Flux 0 or π in the Hubbard model on the martini lattice

Spin-½ electrons move on an infinite two-dimensional lattice with sites A, B, C and D in each cell. Each cell's bonds, with the far end's cell offset in brackets, are of two types:
  α (spokes): A–B, C–A(1,0), D–A(0,1), with t = 1
  β (triangles): B–C, B–D, C–D, with t = 1.5
Each site has three bonds.

  H = −Σ_bonds t T_ij + Σ_sites U d_i,

with T_ij = Σ_σ (c†_iσ c_jσ + h.c.), n_i = n_i↑ + n_i↓ and d_i = n_i↑ n_i↓. Here U = 8. In a second model t has the opposite sign on C–A(1,0) and B–D, in every cell. Which has the lower ground-state energy per site e, at n = 1/4, 1/2, 1, 5/4 and 3/2 electrons per site?

Bounds are rounded outwards (lower ones down, upper ones up). Gaps come from the printed numbers.

Only the product of signs around a ring matters. The mean diagonal element of the k-th power of the matrix −t_ij sums closed walks of k steps. For k = 2 to 5 it is 4.875, −5.0625, 40.78125 and −82.265625 in the first model, and 4.875, 5.0625, 40.78125 and 82.265625 in the second, so rings of three sites tell them apart.

Lower bounds come from Anderson's argument. In a symmetry-averaged state equivalent terms have equal means, so one cell of H − μ Σ n_i has the same mean as any cluster operator h with the same total coefficient for each type of term. That mean is at least the lowest level of h over all particle numbers. The equivalent sites are B ~ C ~ D. In the second model the symmetries may change signs of c, so within a type a hopping on a reversed bond counts with a minus sign. The coefficients are optimized on the sites A00 B00 C00 D00, and then on A01 B01 C01 D01 A02 D10 A11 B11, there with T_ij and S_i·S_j allowed on further pairs (S_i the spin at i), in 9 s a point. Sites are named by position, so B10 is site B of cell (1,0). Upper bounds are from mean-field states or strips in matrix-product states of bond dimension up to 64. The gap between the two is given relative to the energy that the upper bound gains over uncorrelated sites, filled at random so as to minimize just the on-site terms.

For the first model at n = 1, with sites numbered from 1 as listed, the coefficients on four sites, at μ = 4.15, round to
  h = −3 T_12 − 4.03(T_23 + T_24)/2 − 0.47 T_34 + 8 d_1 + 21.68 d_2 + 2.32(d_3 + d_4)/2 − 4.15 n_1 − 10.55 n_2 − 1.9(n_3 + n_4)/2.
With 0, 1, 2, … electrons the lowest levels are about 0.00, −12.38, −18.07, −19.76, −20.113, −19.91, −19.26, −13.96, −1.20. The proved minimum gives e ≥ [−20.1130 + 4.15 × 4]/4 ≥ −0.879. A separate certificate, not shown, has less rounded coefficients, and its own minimum over all particle numbers gives −0.878.

For the second, the coefficients on four sites, at μ = 3.68, round to
  h = −3 T_12 − 2.01 T_23 + 2.02 T_24 − 0.47 T_34 + 8 d_1 + 21.68 d_2 + 1.16 d_3 + 1.16 d_4 − 3.68 n_1 − 10.96 n_2 − 0.04 n_3 − 0.04 n_4.
The levels are about 0.00, −12.59, −17.72, −18.200, −18.233, −17.71, −15.85, −9.99, 2.56. The proved minimum gives e ≥ [−18.2330 + 3.68 × 4]/4 ≥ −0.879. A separate certificate with less rounded coefficients gives −0.878.

The table's other lower bounds, including all those on 8 sites, come from separate certificates that are not shown. Unless stated otherwise, what follows uses the better lower bound in each row.
n | model | lower bound, 4 sites | lower bound, 8 sites | upper bound | uncorrelated sites | gap
1/4 | first | −0.948 | −0.889 | −0.829 | 0 | 7.2%
1/4 | second | −0.660 | −0.635 | −0.591 | 0 | 7.4%
1/2 | first | −1.588 | −1.366 | −1.302 | 0 | 4.9%
1/2 | second | −1.182 | −1.063 | −0.967 | 0 | 9.9%
1 | first | −0.878 | −0.648 | −0.566 | 0 | 14%
1 | second | −0.878 | −0.648 | −0.566 | 0 | 14%
5/4 | first | 0.628 | 0.889 | 0.992 | 2.000 | 10%
5/4 | second | 0.544 | 0.665 | 0.752 | 2.000 | 7.0%
3/2 | first | 2.818 | 2.937 | 3.033 | 4.000 | 9.9%
3/2 | second | 2.412 | 2.634 | 2.698 | 4.000 | 4.9%

The second energy minus the first lies, at
  n = 1/4: between −0.635 + 0.829 = 0.194 and −0.591 + 0.889 = 0.298, so the first model is lower.
  n = 1/2: between −1.063 + 1.302 = 0.239 and −0.967 + 1.366 = 0.399, so the first model is lower.
  n = 1: between −0.648 + 0.566 = −0.082 and −0.566 + 0.648 = 0.082, so these bounds do not decide. The energies are in fact equal: up to signs of c the second model reverses every t, and so does particle–hole conjugation.
  n = 5/4: between 0.665 − 0.992 = −0.327 and 0.752 − 0.889 = −0.137, so the second model is lower.
  n = 3/2: between 2.634 − 3.033 = −0.399 and 2.698 − 2.937 = −0.239, so the second model is lower.
The 4-site bounds already decide n = 1/4, 1/2 and 3/2. By continuity the two energies cross between n = 1/2 and 5/4.